Building Bazley's bound for ¹Σ⁺, ³Σ⁺ and ³Π in BeLiH⁶⁺ (line, R = 0.6 bohr)

Two electrons move in the continuum around fixed nuclei: Li, Be and H lie on a line in that order, with spacing R, where R = 0.6. In atomic units Ĥ = h₁ + h₂ + 1/r₁₂, with h = −∇²/2 − 3/r_Li − 4/r_Be − 1/r_H. Energies omit the nuclear repulsion, 4/0.6 + 12/0.6 + 3/1.2 ≈ 29.167. The point group is C∞v, of whose rotations about the z axis only multiples of 45° are used to sort the states. In each of the sectors ¹Σ⁺ (totally symmetric), ³Σ⁺ and ³Π (transforming like x), the levels are E₀ ≤ E₁ ≤ …, with each multiplet counted once. Which configurations carry the lower bound on E₀?

Bounds are rounded outwards (lower ones down, upper ones up). Gaps and percentages come from the printed numbers.

The states of h below −1.56 are counted by the eigenvalues above 1 of its Birman–Schwinger kernel. Expanding that in 1950 Sturmians, with a bound on the rest, shows that eigenvalue number 31 is at most 0.942, so there are only 30: 10×σ + 6×π + 3×δ + φ. Gaussian orbitals |i⟩ approximate those, and 3×σ + 2×π more, marked °, allow for correlation. Bounds on their residuals prove h ≥ Σ eᵢ|i⟩⟨i| − 1.56(1 − P), where P projects on all 37. These are the main ones used below, with their radius about the centre of charge, their mean inverse distance from each kind of centre (which shows where they sit) and their e:

orbital | √⟨r²⟩ | ⟨1/r_Li⟩ | ⟨1/r_Be⟩ | ⟨1/r_H⟩ | e
1σ | 0.423 | 2.14 | 3.85 | 1.45 | −14.976
2σ | 0.669 | 2.89 | 2.05 | 1.29 | −9.321
1π | 0.887 | 1.28 | 1.45 | 1.02 | −6.204
3σ | 1.13 | 0.97 | 1.50 | 1.47 | −5.640
5σ | 1.6 | 0.98 | 0.88 | 0.68 | −3.671
2π | 1.4 | 0.90 | 0.88 | 0.87 | −3.594
3π | 2.0 | 0.67 | 0.73 | 0.59 | −3.021
6σ | 2.3 | 0.54 | 0.71 | 0.67 | −2.778
9σ | 3.0 | 0.53 | 0.49 | 0.40 | −2.025
6π | 3.5 | 0.40 | 0.43 | 0.37 | −1.773
10σ | 3.8 | 0.34 | 0.42 | 0.40 | −1.655
7π° | 1.4 | 1.71 | 1.45 | 1.00 | −0.433
12σ° | 1.4 | 2.02 | 2.11 | 1.12 | −0.142
8π° | 1.6 | 1.30 | 1.99 | 1.02 | −0.082
13σ° | 1.4 | 1.29 | 4.08 | 1.40 | 0.446

Without repulsion a configuration has its bare energy, the sum of its e. A state with an electron outside P is only known to lie above −14.976 − 1.56 = −16.536, a ceiling on every bound from these orbitals. Bazley's projection restores part of the repulsion: by Cauchy–Schwarz, 1/r₁₂ is at least the operator that is (Q r₁₂ Q)⁻¹ on a set Q of configurations and 0 elsewhere, so that replacement lowers every level. A bound is set either by an eigenvalue of the matrix inside Q or by something left outside. Q starts from the lowest configuration. Each later step adds the lowest one outside if that holds the bound down, and otherwise the one that gains most at that step. The first few give a certificate: with their bare energies D on a diagonal and a rounded matrix M ≥ Q r₁₂ Q, completing squares in D + M⁻¹ − x leaves as many negative ones as there are eigenvalues below x. That is done with the exact M⁻¹ and shown rounded, without terms under 0.0005, and rounding M and x can leave it a little below the table's row for the same configurations. The conclusions use each table's last row, and not these short certificates.

¹Σ⁺ has 13·14/2 (σ⊗σ) + 8·9/2 (π⊗π) + 3·4/2 (δ⊗δ) + 1·2/2 (φ⊗φ) = 134 configurations. From above, 256 correlated Gaussians give −27.5892, which leaves 2.3628 to recover from bare (1σ)².

added to Q | its bare energy | bound set by | E₀ ≥ | recovered
(1σ)² | −14.976 − 14.976 = −29.952 | Q's matrix | −28.098 | 78.5%
1σ 3σ | −14.976 − 5.640 = −20.616 | Q's matrix | −28.028 | 81.4%
(2σ)² | −9.321 − 9.321 = −18.642 | Q's matrix | −27.992 | 83.0%
1σ 13σ° | −14.976 + 0.446 = −14.530 | Q's matrix | −27.964 | 84.1%
1σ 6σ | −14.976 − 2.778 = −17.754 | Q's matrix | −27.939 | 85.2%
1σ 10σ | −14.976 − 1.655 = −16.631 | Q's matrix | −27.914 | 86.3%
1σ 2σ | −14.976 − 9.321 = −24.297 | Q's matrix | −27.896 | 87.0%
all 134 |  | Q's matrix | −27.761 | 92.7%

For the first three, with x = −27.996:

rows of M | rows of M⁻¹, to four decimals | diagonal of D + M⁻¹ − x
0.540  −0.155  0.106 | 1.9699  0.2567  −0.2259 | 0.0139
−0.155  1.091  −0.112 | 0.2567  0.9635  0.1013 | 8.3435
0.106  −0.112  0.797 | −0.2259  0.1013  1.2990 | 10.6530

The quadratic form is about 10.653(v₃ − 0.021v₁ + 0.010v₂)² + 8.342(v₂ + 0.031v₁)² + 0.0011v₁². Outside Q nothing is below 1σ 2σ at −24.297, so E₀ ≥ −27.996, against the table's −27.992.

³Σ⁺ has 13·12/2 (σ⊗σ) + 8·7/2 (π⊗π) + 3·2/2 (δ⊗δ) = 109 configurations. From above, 256 correlated Gaussians give −22.9413, which leaves 1.3557 to recover from bare 1σ 2σ.

added to Q | its bare energy | bound set by | E₀ ≥ | recovered
1σ 2σ | −14.976 − 9.321 = −24.297 | Q's matrix | −23.105 | 87.9%
2σ 3σ | −9.321 − 5.640 = −14.961 | Q's matrix | −23.077 | 90.0%
1σ 5σ | −14.976 − 3.671 = −18.647 | Q's matrix | −23.064 | 90.9%
1σ 12σ° | −14.976 − 0.142 = −15.118 | Q's matrix | −23.054 | 91.7%
2σ 12σ° | −9.321 − 0.142 = −9.463 | Q's matrix | −23.046 | 92.3%
1σ 9σ | −14.976 − 2.025 = −17.001 | Q's matrix | −23.039 | 92.8%
2σ 6σ | −9.321 − 2.778 = −12.099 | Q's matrix | −23.033 | 93.2%
all 109 |  | Q's matrix | −22.972 | 97.7%

For the first three, with x = −23.066:

rows of M | rows of M⁻¹, to four decimals | diagonal of D + M⁻¹ − x
0.840  −0.170  −0.131 | 1.2360  0.1504  0.0968 | 0.0050
−0.170  1.350  0.073 | 0.1504  0.7609  −0.0230 | 8.8659
−0.131  0.073  1.559 | 0.0968  −0.0230  0.6506 | 5.0696

The quadratic form is about 8.866(v₂ + 0.017v₁ − 0.003v₃)² + 5.070(v₃ + 0.019v₁)² + 0.0006v₁². Outside Q nothing is below 1σ 3σ at −20.616, so E₀ ≥ −23.066, against the table's −23.064.

³Π has 13·8 (σ⊗π) + 8·3 (π⊗δ) + 3·1 (δ⊗φ) = 131 configurations. From above, 256 correlated Gaussians give −19.9825, which leaves 1.1975 to recover from bare 1σ 1π.

added to Q | its bare energy | bound set by | E₀ ≥ | recovered
1σ 1π | −14.976 − 6.204 = −21.180 | Q's matrix | −20.133 | 87.4%
1σ 3π | −14.976 − 3.021 = −17.997 | Q's matrix | −20.106 | 89.7%
1σ 8π° | −14.976 − 0.082 = −15.058 | Q's matrix | −20.092 | 90.9%
1σ 6π | −14.976 − 1.773 = −16.749 | Q's matrix | −20.075 | 92.3%
1π 3σ | −6.204 − 5.640 = −11.844 | Q's matrix | −20.062 | 93.4%
2σ 2π | −9.321 − 3.594 = −12.915 | Q's matrix | −20.058 | 93.7%
2σ 7π° | −9.321 − 0.433 = −9.754 | Q's matrix | −20.055 | 93.9%
all 131 |  | Q's matrix | −20.014 | 97.4%

For the first three, with x = −20.094:

rows of M | rows of M⁻¹, to four decimals | diagonal of D + M⁻¹ − x
0.956  −0.239  −0.101 | 1.0986  0.1567  0.1264 | 0.0126
−0.239  1.896  −0.273 | 0.1567  0.5674  0.1404 | 2.6644
−0.101  −0.273  1.216 | 0.1264  0.1404  0.8644 | 5.9004

The quadratic form is about 5.900(v₃ + 0.021v₁ + 0.024v₂)² + 2.661(v₂ + 0.058v₁)² + 0.0010v₁². Outside Q nothing is below 1σ 2π at −18.570, so E₀ ≥ −20.094, against the table's −20.092.

Taking out of the full Q every configuration with an orbital of one symmetry lowers the bounds by:

orbitals | ¹Σ⁺ | ³Σ⁺ | ³Π
σ | 2.191 (to bare (1σ)²) | 1.325 (to bare 1σ 2σ) | 1.166 (to bare 1σ 1π)
π | 0.059 | 0.012 | 1.166 (to bare 1σ 1π)
δ | under 0.001 | under 0.001 | 0.006
φ | under 0.001 | unused | under 0.001

The full bounds took 29 s. In the vector that attains each (uncertified), the slack comes from the projected repulsion and from replacing h by e. Those two parts reach from the unrounded bound up to that vector's own true energy, and so need not add up to the gap to the Gaussians' upper bound. That gap is also given relative to the ionization energy (the ion's ground energy, from a separate trial function, less this level's upper bound: −14.972 + 27.589 = 12.617 for ¹Σ⁺, −14.972 + 22.941 = 7.969 for ³Σ⁺, −14.972 + 19.982 = 5.010 for ³Π).

sector | leading weights | true − projected repulsion | ⟨h₁ + h₂⟩ − bare | gap
¹Σ⁺ | (1σ)² 0.993, 1σ 3σ 0.0027, 1σ 2σ 0.0018 | 2.2968 − 2.1218 = 0.1750 | 0.0120 | 0.1718 (1.4%)
³Σ⁺ | 1σ 2σ 0.997, 1σ 5σ 0.00085, 2σ 3σ 0.00056 | 1.3273 − 1.3043 = 0.0230 | 0.0094 | 0.0307 (0.39%)
³Π | 1σ 1π 0.991, 1σ 3π 0.0058, 1σ 8π° 0.00097 | 1.1585 − 1.1321 = 0.0264 | 0.0092 | 0.0315 (0.63%)